An off-centre donor in a parabolic well and a parallel magnetic field

The confinement has ω_x = 0.25, and B = 0.5 lies along z. In effective atomic units and without spin, H = ½(p + A)² + 0.03125(x − 1)² − 1/r, with A = (0, ½x, 0). Enclose E, the lowest level with even parity under z → −z, in the 3D continuum.

Bounds, including intermediate ones, are rounded outwards (lower ones down, upper ones up). Gaps and percentages come from the printed numbers.

Expanded, H = H₀ − 1/r with H₀ = ½p² + (5/32)x² − 0.0625x + ½x p_y + 0.03125. Its normal modes have Ω⁴ − 0.3125Ω² = 0, or Ω = 0 and 0.5590, and motion along z is free. So its spectrum in the sector starts at E₀ ≈ 0.2795.

By the diamagnetic inequality, 0.49(p + A)² − 1/r ≥ −0.5/0.98. The rest of H is at least 0.0183, so E ≥ −0.4920. Giving 0.09p² to the attraction puts its level n = 1 at −0.5/0.18. Then H₀ − 0.09p² has Ω⁴ − 0.25625Ω² = 0, or Ω = 0 and 0.5062; and a classical minimum of −0.225, so it's at least 0.0281. Together, E ≥ −2.7497. From above, the trial function e^(−λr) with nℓ, m = 1s, 0 has ⟨H⟩ = 0.5λ² − λ + 0.03125 + (5/32)/λ², and λ = 1.2 gives E ≤ −0.3402.

To prove E ≥ ε, show that H − ε has no negative eigenvalue. For a share t of the kinetic energy, write H − ε = [t(p² + λ²)/2 − 1/r] + W. The bracket is diagonal in the Sturmians, which are Coulomb functions with the common exponent λ and ⟨1/r⟩ = 1. Its entries are tλn − 1, with n = radial nodes + ℓ + 1, so only the first few are negative. If W ≥ 0, then W ≥ WP(PWP)⁻¹PW for any projector P (Aronszajn), and with P on a few Sturmians that leaves a finite matrix. For one function φ, with w = ⟨s, Wφ⟩ on each Sturmian s, the determinant changes sign, so that one negative eigenvalue is lifted, if ⟨φ, Wφ⟩ + Σw²/(tλn − 1) < 0. Sturmians left out of a table have w = 0.

Take t = 0.18, λ = 3.5 and ε = −1.08. Then H₀ − 0.09p² has Ω⁴ − 0.25625Ω² = 0, or Ω = 0 and 0.50621; and a classical minimum of −0.225, so it's at least 0.028105. That is at least ε + tλ²/2 = 0.0225, so W ≥ 0. For the single Sturmian φ with nℓ, m = 1s, 0,
  Wφ = [2.87/r − 5.01375 + (5/32)x² − 0.0625x + ½x p_y]φ.
The table has each operator's element between s and φ at λ = 1. By scaling, w is their sum with the weights −5.01375/3.5 = −1.4325, 0.15625/3.5³ ≈ 0.0036443, −0.0625/3.5² ≈ −0.0051020 and 0.5/3.5 ≈ 0.14286, plus 2.87 for s = φ.
s (nℓ, m) | overlap | x² | x | x p_y | w | tλn − 1 | w²/(tλn − 1)
1s, 0 | 1 | 1 | 0 | 0 | 1.441 | −0.37 | −5.612
2s, 0 | −√2/2 | −3√2/2 | 0 | 0 | 1.005 | 0.26 | 3.885
2p, 1 | 0 | 0 | −1 | 0 | 0.005102 | 0.26 | 1.0e-4
2p, −1 | 0 | 0 | 1 | 0 | −0.005102 | 0.26 | 1.0e-4
3s, 0 | 0 | √3 | 0 | 0 | 0.006312 | 0.89 | 4.5e-5
3p, 1 | 0 | 0 | 1/2 | 0 | −0.002551 | 0.89 | 7.3e-6
3p, −1 | 0 | 0 | −1/2 | 0 | 0.002551 | 0.89 | 7.3e-6
3d, 2 | 0 | 3/2 | 0 | 1/2 | 0.07690 | 0.89 | 0.0066
3d, 0 | 0 | −√6/2 | 0 | 0 | −0.004463 | 0.89 | 2.2e-5
3d, −2 | 0 | 3/2 | 0 | −1/2 | −0.06596 | 0.89 | 0.0049
4s, 0 | 0 | −1/2 | 0 | 0 | −0.001822 | 1.52 | 2.2e-6
4d, 2 | 0 | −√6/4 | 0 | 0 | −0.002232 | 1.52 | 3.3e-6
4d, 0 | 0 | 1/2 | 0 | 0 | 0.001822 | 1.52 | 2.2e-6
4d, −2 | 0 | −√6/4 | 0 | 0 | −0.002232 | 1.52 | 3.3e-6
The last column and ⟨φ, Wφ⟩ = 1.441 add up to −0.27 < 0. That lifts the bracket's only negative entry, so E ≥ −1.08.

Now P takes all Sturmians with n ≤ N. The upper bound is Rayleigh–Ritz's in the same shells, with its own λ, and both are checked in interval arithmetic.
N | functions | λ | t | lower | upper | gap/binding | seconds, given λ
1 | 1 | 3.5 | 0.18 | −1.08 | −0.340 | 1.1 | 0.04
2 | 4 | 2.9 | 0.17 | −0.61 | −0.350 | 0.38 | 0.03
3 | 10 | 2.5 | 0.17 | −0.471 | −0.3901 | 0.12 | 0.03
5 | 35 | 2 | 0.18 | −0.4060 | −0.3972 | 0.013 | 0.04
7 | 84 | 2 | 0.18 | −0.39926 | −0.39820 | 0.0016 | 0.09
10 | 220 | 2.5 | 0.16 | −0.398435 | −0.398365 | 1.0e-4 | 0.2
14 | 560 | 2.5 | 0.16 | −0.3983801 | −0.3983782 | 2.8e-6 | 1
With E₀ ≈ 0.279508497, the binding energy obeys 0.6778866 ≤ E₀ − E ≤ 0.6778886, and relative gaps use its lower end. The earlier lower bounds fall short of the best upper one by 14% (diamagnetic inequality), 347% (shared kinetic energy) and 101% (one-function projection).

Perturbation theory from −1/2 adds 0.1875 at first order, and −0.08748 (ℓ = 0), −9/1024 (ℓ = 1) and −221/1536 (ℓ = 2) at second order. Its total, −0.553, is below the best lower bound by 23% of the binding energy.

Keeping only the lowest angular momenta, at N = 10 and the same λ, with t searched afresh:
max ℓ | its weight in ψ at N = 14 (uncertified) | lower | upper
0 | 0.9551 | none found | −0.349
1 | 0.0071 | −0.52 | −0.352
2 | 0.0352 | −0.410 | −0.3942
3 | 6.1e-4 | −0.409 | −0.3947
4 | 0.0018 | −0.3999 | −0.39794

The best Ritz function's moments (uncertified), with the first trial's in brackets, are ⟨1/r⟩ ≈ 1.10 (1.20), ⟨x²⟩ ≈ 0.684 (0.694), ⟨y²⟩ ≈ 0.746 (0.694), ⟨z²⟩ ≈ 0.857 (0.694), ⟨x⟩ ≈ 0.132 (0) and ⟨L_z⟩ ≈ 0.00932 (0).

Other levels, bounded the same way:
sector | level | lower | upper | level − E ≥ | ≤
odd in z | 1 | 0.0734 | 0.0775 | 0.4717 | 0.4759

The sector's lowest level of H + gx is concave in g, and its slope is the mean ⟨x⟩. So the chords between lower bounds at ±g and E ≤ −0.3983782 enclose that mean.
g | lower at g | lower at −g | mean ≥ | ≤
0.02 | −0.3961780 | −0.4014654 | 0.110 | 0.155
0.002 | −0.3981208 | −0.3986482 | 0.1287 | 0.1350
0.0002 | −0.3983537 | −0.3984065 | 0.122 | 0.142